A two-dimensional donor in a quarter disc with a harmonic potential: hypervirial bounds

In effective atomic units, H = −½∇² − 1/r + 0.125r² acts in the 2D continuum region r < 1.5, 0 < φ < π/2, with ψ = 0 at r = 1.5 and ψ = 0 on the flat part of the boundary. Use moments of the density to locate E, the lowest level with the angular factor sin 2φ, and its force on the wall at r = R = 1.5, meaning −∂E/∂R at fixed potential. Levels are counted within that sector.

Bounds, including intermediate ones, are rounded outwards (lower ones down, upper ones up), and the e at which the search starts is rounded down. Gaps come from the printed numbers.

With r = 1.5x and e = 4.5E, u = √r × (radial function) obeys −u″ + Qu = eu, where Q = (15/4)/x² − 3/x + (81/64)x². Let ∫u² dx = 1 and w = u′(1)². For g(0) = 0, the commutator with g∂ + ∂g gives ⟨Dg⟩ = g(1)w, where Dg = ½g‴ + 2(e − Q)g′ − Q′g. So
  g = x: w = 2e + 3⟨1/x⟩ − (81/16)⟨x²⟩
  g = x²: w = 4e⟨x⟩ − (15/2)⟨1/x⟩ + 9 − (243/32)⟨x³⟩
  g = x³: w = 6e⟨x²⟩ − 12 + 15⟨x⟩ − (81/8)⟨x⁴⟩
  g = x⁴: w = 8e⟨x³⟩ − (21/2)⟨x⟩ + 21⟨x²⟩ − (405/32)⟨x⁵⟩
  g = x⁵: w = 10e⟨x⁴⟩ + 27⟨x³⟩ − (243/16)⟨x⁶⟩
  g = x⁶: w = 12e⟨x⁵⟩ + (45/2)⟨x³⟩ + 33⟨x⁴⟩ − (567/32)⟨x⁷⟩
  g = x⁷: w = 14e⟨x⁶⟩ + 60⟨x⁴⟩ + 39⟨x⁵⟩ − (81/4)⟨x⁸⟩
  g = x⁸: w = 16e⟨x⁷⟩ + (231/2)⟨x⁵⟩ + 45⟨x⁶⟩ − (729/32)⟨x⁹⟩
If Dg > 0 inside and g(1) ≤ 0, the two sides have opposite signs, so no level has that e. Dg is linear in e, so checking two energies excludes all between. The windows below are placed knowing the levels, from local-energy bounds.

The term 0.125r² is at least 0. Removing the wall at r = 1.5 lowers every level, to the Coulomb level n = 2 + 1/2 = 5/2, so E ≥ −1²/(2·2.5²) = −0.08000. The search therefore starts at e = −1.

g = 2x − 5x² + 3x³ has g(1) = 0 and
  x·Dg = e(4x − 20x² + 18x³) + 87/2 − 81x + 45x² − (81/8)x³ + (1215/32)x⁴ − (243/8)x⁵.
At e = −1 that is 87/2 − 85x + 65x² − (225/8)x³ + (1215/32)x⁴ − (243/8)x⁵, whose coefficients of x^j(1 − x)^(5 − j) are 87/2, 265/2, 160, 735/8, 1735/32, 95/32.
At e = 10 that is 87/2 − 41x − 155x² + (1359/8)x³ + (1215/32)x⁴ − (243/8)x⁵, which stays above 1 on 0 < x < 1, coming closest near x = 0.68.
This excludes −1 ≤ e ≤ 10.

g = x − 5x³ + 4x⁴ has g(1) = 0 and
  x·Dg = e(2x − 30x³ + 32x⁴) + 3 + 60x − 117x² + (1263/16)x³ + (405/8)x⁵ − (405/8)x⁶.
At e = 10 that is 3 + 80x − 117x² − (3537/16)x³ + 320x⁴ + (405/8)x⁵ − (405/8)x⁶, which stays above 2.9 on 0 < x < 1, coming closest near x = 0.
At e = 13 that is 3 + 86x − 117x² − (4977/16)x³ + 416x⁴ + (405/8)x⁵ − (405/8)x⁶, which stays above 0.32 on 0 < x < 1, coming closest near x = 0.64.
This excludes 10 ≤ e ≤ 13.

g = x − 6x² + 30x³ − 64x⁴ + 56x⁵ − 17x⁶ has g(1) = 0 and
  x·Dg = e(2x − 24x² + 180x³ − 512x⁴ + 560x⁵ − 204x⁶) + 48 − 414x + 1122x² − (21585/16)x³ + (18801/16)x⁴ − (3459/4)x⁵ + 810x⁶ − (1701/2)x⁷ + (9639/32)x⁸.
At e = 13 that is 48 − 388x + 810x² + (15855/16)x³ − (87695/16)x⁴ + (25661/4)x⁵ − 1842x⁶ − (1701/2)x⁷ + (9639/32)x⁸, which stays above 0.93 on 0 < x < 1, coming closest near x = 0.29.
At e = 17 that is 48 − 380x + 714x² + (27375/16)x³ − (120463/16)x⁴ + (34621/4)x⁵ − 2658x⁶ − (1701/2)x⁷ + (9639/32)x⁸, which stays above 0.14 on 0 < x < 1, coming closest near x = 0.67.
This excludes 13 ≤ e ≤ 17.

g = x − 14x² + 151x³ − 877x⁴ + 2370x⁵ − 3150x⁶ + 2019x⁷ − 500x⁸ has g(1) = 0 and
  x·Dg = e(2x − 56x² + 906x³ − 7016x⁴ + 23700x⁵ − 37800x⁶ + 28266x⁷ − 8000x⁸) + 108 − 1938x + (22947/2)x² − (294753/16)x³ − (108459/16)x⁴ + (125289/8)x⁵ + (1026897/32)x⁶ − (467955/8)x⁷ + (893025/16)x⁸ − (163539/4)x⁹ + (91125/8)x¹⁰.
At e = 32 that is 108 − 1874x + (19363/2)x² + (169119/16)x³ − (3700651/16)x⁴ + (6192489/8)x⁵ − (37680303/32)x⁶ + (6768141/8)x⁷ − (3202975/16)x⁸ − (163539/4)x⁹ + (91125/8)x¹⁰, which stays above 0.64 on 0 < x < 1, coming closest near x = 0.72.
At e = 41 that is 108 − 1856x + (18355/2)x² + (299583/16)x³ − (4710955/16)x⁴ + (7898889/8)x⁵ − (48566703/32)x⁶ + (8803293/8)x⁷ − (4354975/16)x⁸ − (163539/4)x⁹ + (91125/8)x¹⁰, which stays above 3.8 on 0 < x < 1, coming closest near x = 0.40.
This excludes 32 ≤ e ≤ 41.

Local-energy bounds show that the lowest level is the only one between e = 17 and 32, with the next Δ ≈ 43.1 higher. For each degree of g, linear programs extend chains of excluded windows inwards from those two values until the steps become small, each aimed part of the way to the known level and checked exactly. On what is left, any g with g(1) = 1 puts w between the extremes of Dg.
degree | new windows | e ≥ | e ≤ | gap/Δ | w ≥ | w ≤ | seconds
4 | 0 | 17 | 32 | 0.35 | 36 | 69 | 0.06
6 | 3 | 18 | 32 | 0.32 | 39 | 68 | 0.1
8 | 10 | 21.1 | 22.4 | 0.030 | 45.5 | 48.1 | 0.3
10 | 11 | 21.610 | 21.694 | 0.0019 | 46.51 | 46.69 | 0.4
12 | 13 | 21.6501 | 21.6542 | 9.5e-5 | 46.5973 | 46.6054 | 0.6
The best of these give 4.81113 ≤ E ≤ 4.81205, and the force w/(2R³) = w/6.75 lies between 6.9033 and 6.9046.

The eigenfunction has e ≈ 21.65, ⟨1/x⟩ ≈ 1.766, ⟨x⟩ ≈ 0.6106 and ⟨x²⟩ ≈ 0.3953 (uncertified), so the first relation reads w ≈ 43.30 + 5.30 − 2.00 ≈ 46.6.